Delsarte–Yudin and Cohn–Woo three-point bounds for 27 particles on the sphere S¹⁵ with the long-range repulsion −√r

N = 27 classical particles lie on the unit sphere in ℝ¹⁶, and r is the chord between two. The energy E sums −√r over all 351 pairs, and E₀ is its minimum.

Bounds are rounded outwards (lower ones down, upper ones up). The percentages that pairs and triples leave or close come from the printed bounds.

With t = x·y = 1 − r²/2, a pair has f(t) = −(2 − 2t)^(1/4). The zonal polynomials of S¹⁵ are P₁ = t, P₂ = (16t² − 1)/15, P₃ = (6t³ − t)/5, P₄ = (120t⁴ − 36t² + 1)/85, … By the addition theorem, each structure factor S_k = 1 + (2/27) Σ_pairs P_k(t) is a sum of squares. For h = Σ c_k P_k,
E = 364.5 c₀ − 13.5 h(1) + Σ_pairs (f − h) + 13.5 Σ_(k≥1) c_k S_k,
so E₀ ≥ 364.5 c₀ − 13.5 h(1) if h ≤ f and c₁, c₂, … ≥ 0.

Where should h touch f? The uniform moments are ⟨t^j⟩ = 0, 1/16, 0, … If S₁ to S_m vanished, a particle's 26 partners would have Σ t^j = 27⟨t^j⟩ − 1 = −1, 11/16, −1, … up to j = m. Rule m, the Gauss or Radau quadrature for these sums, puts w partners at each root t of a polynomial. As f's derivatives are nonnegative, its Hermite interpolant there is an h ≤ f. Each has c_k ≥ 0, and proves E₀ ≥ 13.5 Σ w f. The last column is the rule's own 1 + Σ w P_(m+1)(t), which no real configuration can make negative. All entries are calculated from the unrounded t and w.
m | polynomial | t (w) | f(t) | lower bound | S_(m+1)
1 | 26t + 1 | −1/26 (26) | −1.200 | −421.369 | −0.69
2 | (t + 1)(80t + 1) | −1 (0.68), −0.013 (25.32) | −1.414, −1.193 | −420.7523 | 0.38
At m = 3, 32t² + 48t + 1 has a root outside (−1, 1). Rule 2 has S₄ = 2.0, S₅ = 0.30, S₆ = 1.6, S₇ = 0.32, S₈ = 1.7, and nothing negative up to k = 14, so by duality those degrees add nothing.

For an explicit h of degree 2, round the nodes to −1, 0, 0 (doubled where h is tangent). Calculated unrounded and shown to 6 decimals, f's divided differences are
order 0: −1.414214, −1.189207, −1.189207
order 1: 0.225006, 0.297302
order 2: 0.072295
h = −1.414214 + 0.225006(t + 1) + 0.072295(t + 1)t
= −1.189207 + 0.297302t + 0.072295t²
= −1.184689 + 0.297302 P₁ + 0.067777 P₂.
Here f − h = (t + 1)t² f⁽³⁾(ξ)/6 ≥ 0, h(1) = −0.81961 and E₀ ≥ −420.755.

Could real particles follow rule 2? Call its shells A, B. The polynomials ℓ_a = Σ ℓ_ak P_k that are 1 on shell a and 0 on the others are −0.0127 − 1.0127 P₁, 1.0127 + 1.0127 P₁. Sums of their products would be uniform averages, so a pair in shell c, at t, would carry 27 Σ ℓ_ak ℓ_bk P_k(t)/n_k − ℓ_a(1)δ_bc − ℓ_b(1)δ_ac triangles with the other sides a and b, where n_k = 1, 16 counts harmonics. The table uses the unrounded t and ℓ.
ab on c | Gram determinant | count
AA on A | −4 | 0.324
AB on A | −1.025 | −0.641
BB on A | −0.001 | 25.957
AA on B | −1.025 | −0.017
AB on B | −0.001 | 0.701
BB on B | 1 | 23.616
The count is negative for AB on A and AA on B. The count is positive, although a negative determinant forbids the triangle, for AA on A, BB on A and AB on B.

For three distinct particles x, y, z let u = x·y, v = x·z, p = y·z − uv and q = (1 − u²)(1 − v²). The zonal polynomials of the azimuths about x become Q₀ = 1, Q₁ = p, Q₂ = (15p² − q)/14, Q₃ = (17p³ − 3pq)/14, Q₄ = (323p⁴ − 102p²q + 3q²)/224, Q₅ = (399p⁵ − 190p³q + 15pq²)/224, … Averaged over triples, M_k[i, j] = 25⟨u^i v^j Q_k⟩ + ⟨u^(i+j) (1 − u²)^k⟩ is positive semidefinite, by the same addition theorem, and the Gram determinant requires q ≥ p². A semidefinite program adds this up to total degree D, and interval arithmetic verifies its bound.
D | moments | nearest shells t (w) with w > 0.06, uncertified | lower bound | seconds
4 | 10 | −1 (0.7), −0.01 (25), 0.12 (0.3) | −420.7406 | 0.05
6 | 22 | −0.95 (0.8), −0.04 (7.2), 8×10⁻⁵ (18.1) | −420.7232 | 0.2
8 | 40 | −1 (0.5), −0.97 (0.1), −0.27 (1.3), −0.002 (24.1) | −420.7040 | 0.1
10 | 66 | −1 (0.6), −0.24 (1.6), 0 (23.8) | no gain | 0.8
12 | 101 | −1 (0.6), −0.24 (1.6), 0 (23.8) | no gain | 0.6

The best of 1000 numerical descents has, numerically, 2 kinds of site (15 + 12). Its pairs lie at t = −1 (×6), −1/2 (×15), 0 (×330), where f = −1.414, −1.316, −1.189. Its verified energy gives −420.7040 ≤ E₀ ≤ −420.6647. Random positions average −414.770, so the correlation energy (the amount that the upper bound saves) is 5.895. Pairs alone leave 1.5% of the correlation energy. Triples close 13.4% of that at D = 4, 33.2% at D = 6, 55.1% at D = 8, 55.1% at D = 10 and 55.1% at D = 12, leaving 0.67%.

At D = 6 the gain over pairs (uncertified) falls to 8% without M₁ and 14% without M₂. It stays above 95% without any one of q ≥ p², M₀ and M₃. At D = 10, S₁ to S₄ are 0, 0.020, 0.44, 1.9 in the relaxed optimum (where 0 means under 10⁻⁴) and 0, 0.037, 0.50, 1.7 in the trial. On the trial, the certificate's slack comes from M₂ (88%), pairs off the contacts (10%) and smaller terms (2%). No pair's slack can exceed the gap, so interval bounds on it show that a ground state has every r ≥ 0.49.